The quantum defect of the 1s nf series around a charge 6 with an inner particle of mass 20 and charge −1

In atomic units and in the continuum, with a fixed centre, H = p₁²/40 + p₂²/2 − 6/r₁ − 6/r₂ + 1/r₁₂. Write its levels with L = 3 and odd parity as −360 + εₙ, for n = 4, 5, …, and bound εₙ.

Final and intermediate bounds are rounded outwards (lower ones down, upper ones up), with their coefficients rounded in the safe direction. Gaps come from the printed bounds.

1. Projection. Let P put particle 1 in e^(−120r), at −360. States orthogonal to P lie above −90 − 18 = −108 even without repulsion. As ⟨r₁²⟩ = 1/4800 ≤ 0.0145², Pr₁₂P ≤ √(r² + 0.0145²)P, with r = r₂. By Cauchy–Schwarz 1/r₁₂ ≥ P(Pr₁₂P)⁻¹P, so the εₙ lie above the f levels of V = −6/r + 1/√(r² + 0.0145²).

2. Tangents. With y = r/0.0145, the repulsion is 0.0145f(y)/r², where f = y²/√(1 + y²). Its slope y(y² + 2)/(1 + y²)^(3/2) rises until y = √2 and then stays above 1, so f lies above its tangents of slope at most 1, whose coefficients are rounded down here. Each gives a Coulomb potential with a 1/r² term, which is solved by lowering ℓ and n by some δ. The rows include the best of six tangents tried.
At y = 8/15, the line 0.836y − 0.196 gives V ≥ −5.164/r − 0.00285/r², δ = 3.5 − √(3.5² − 0.0057) ≤ 0.000815 and ε₄ ≥ −5.164²/(2·3.999185²) ≥ −0.833681.
At y = 3/4, the line 0.984y − 0.288 gives V ≥ −5.016/r − 0.00418/r², δ = 3.5 − √(3.5² − 0.00836) ≤ 0.00120 and ε₄ ≥ −5.016²/(2·3.9988²) ≥ −0.786730.
At y² = (√5 − 1)/2, the line y − 0.301 gives V ≥ −5/r − 0.00437/r², δ = 3.5 − √(3.5² − 0.00874) ≤ 0.00125 and ε₄ ≥ −5²/(2·3.99875²) ≥ −0.781739.

3. Trial states. The cloud of e^(−120r) has the potential 1/r − (120 + 1/r)e^(−240r) < 1/r. So outer orbitals of charge 5 give εₙ ≤ −25/(2n²), by min–max. In particular ε₄ ≤ −25/32 = −0.78125.

Result: −0.781739 ≤ ε₄ ≤ −0.78125. Relative to the fully screened binding energy, 25/32, the gaps are 6.7% (slope 0.836), 0.70% (slope 0.984) and 0.063% (slope 1). Higher up, with the best of these lines each time:
−0.50026 ≤ −5²/(2·4.99875²) ≤ ε₅ ≤ −1/2 = −0.5
−0.34737 ≤ −5²/(2·5.99875²) ≤ ε₆ ≤ −25/72 ≤ −0.34722
−0.195374 ≤ −5²/(2·7.99875²) ≤ ε₈ ≤ −25/128 ≤ −0.195312
−0.0312540 ≤ −5²/(2·19.99875²) ≤ ε₂₀ ≤ −1/32 = −0.03125
Every member's quantum defect lies between 0 and 0.00125.

Second case. With a fixed centre, H = p₁²/40 + p₂²/2 − 8/r₁ − 8/r₂ + 1/r₁₂. Write its levels with L = 3 and odd parity as −640 + εₙ, for n = 4, 5, …, and bound εₙ.

1. Projection. Let P put particle 1 in e^(−160r), at −640. States orthogonal to P lie above −160 − 32 = −192 even without repulsion. As ⟨r₁²⟩ = 3/25600 ≤ 0.0109², Pr₁₂P ≤ √(r² + 0.0109²)P, with r = r₂. By Cauchy–Schwarz 1/r₁₂ ≥ P(Pr₁₂P)⁻¹P, so the εₙ lie above the f levels of V = −8/r + 1/√(r² + 0.0109²).

2. Tangents. With y = r/0.0109, the repulsion is 0.0109f(y)/r², where f = y²/√(1 + y²).
At y = 8/15, the line 0.836y − 0.196 gives V ≥ −7.164/r − 0.00214/r², δ = 3.5 − √(3.5² − 0.00428) ≤ 0.000612 and ε₄ ≥ −7.164²/(2·3.999388²) ≥ −1.604332.
At y = 3/4, the line 0.984y − 0.288 gives V ≥ −7.016/r − 0.00314/r², δ = 3.5 − √(3.5² − 0.00628) ≤ 0.000898 and ε₄ ≥ −7.016²/(2·3.999102²) ≥ −1.538949.
At y² = (√5 − 1)/2, the line y − 0.301 gives V ≥ −7/r − 0.00329/r², δ = 3.5 − √(3.5² − 0.00658) ≤ 0.000941 and ε₄ ≥ −7²/(2·3.999059²) ≥ −1.531971.

3. Trial states. The cloud of e^(−160r) has the potential 1/r − (160 + 1/r)e^(−320r) < 1/r. So outer orbitals of charge 7 give εₙ ≤ −49/(2n²), by min–max. In particular ε₄ ≤ −49/32 = −1.53125.

Result: −1.531971 ≤ ε₄ ≤ −1.53125. Relative to the fully screened binding energy, 49/32, the gaps are 4.8% (slope 0.836), 0.50% (slope 0.984) and 0.047% (slope 1). Higher up, with the best of these lines each time:
−0.98037 ≤ −7²/(2·4.999059²) ≤ ε₅ ≤ −49/50 = −0.98
−0.68077 ≤ −7²/(2·5.999059²) ≤ ε₆ ≤ −49/72 ≤ −0.68055
−0.382903 ≤ −7²/(2·7.999059²) ≤ ε₈ ≤ −49/128 ≤ −0.382812
−0.0612558 ≤ −7²/(2·19.999059²) ≤ ε₂₀ ≤ −49/800 = −0.06125
Every member's quantum defect lies between 0 and 0.000941.

Third case. With a fixed centre, H = p₁²/40 + p₂²/2 − 12/r₁ − 12/r₂ + 1/r₁₂. Write its levels with L = 3 and odd parity as −1440 + εₙ, for n = 4, 5, …, and bound εₙ.

1. Projection. Let P put particle 1 in e^(−240r), at −1440. States orthogonal to P lie above −360 − 72 = −432 even without repulsion. As ⟨r₁²⟩ = 1/19200 ≤ 0.00722², Pr₁₂P ≤ √(r² + 0.00722²)P, with r = r₂. By Cauchy–Schwarz 1/r₁₂ ≥ P(Pr₁₂P)⁻¹P, so the εₙ lie above the f levels of V = −12/r + 1/√(r² + 0.00722²).

2. Tangents. With y = r/0.00722, the repulsion is 0.00722f(y)/r², where f = y²/√(1 + y²).
At y = 8/15, the line 0.836y − 0.196 gives V ≥ −11.164/r − 0.00142/r², δ = 3.5 − √(3.5² − 0.00284) ≤ 0.000406 and ε₄ ≥ −11.164²/(2·3.999594²) ≥ −3.89564.
At y = 3/4, the line 0.984y − 0.288 gives V ≥ −11.016/r − 0.00208/r², δ = 3.5 − √(3.5² − 0.00416) ≤ 0.000595 and ε₄ ≥ −11.016²/(2·3.999405²) ≥ −3.79339.
At y² = (√5 − 1)/2, the line y − 0.301 gives V ≥ −11/r − 0.00218/r², δ = 3.5 − √(3.5² − 0.00436) ≤ 0.000623 and ε₄ ≥ −11²/(2·3.999377²) ≥ −3.78243.

3. Trial states. The cloud of e^(−240r) has the potential 1/r − (240 + 1/r)e^(−480r) < 1/r. So outer orbitals of charge 11 give εₙ ≤ −121/(2n²), by min–max. In particular ε₄ ≤ −121/32 = −3.78125.

Result: −3.78243 ≤ ε₄ ≤ −3.78125. Relative to the fully screened binding energy, 121/32, the gaps are 3.0% (slope 0.836), 0.32% (slope 0.984) and 0.031% (slope 1). Higher up, with the best of these lines each time:
−2.42061 ≤ −11²/(2·4.999377²) ≤ ε₅ ≤ −121/50 = −2.42
−1.68091 ≤ −11²/(2·5.999377²) ≤ ε₆ ≤ −121/72 ≤ −1.68055
−0.94546 ≤ −11²/(2·7.999377²) ≤ ε₈ ≤ −121/128 ≤ −0.94531
−0.1512595 ≤ −11²/(2·19.999377²) ≤ ε₂₀ ≤ −121/800 = −0.15125
Every member's quantum defect lies between 0 and 0.000623.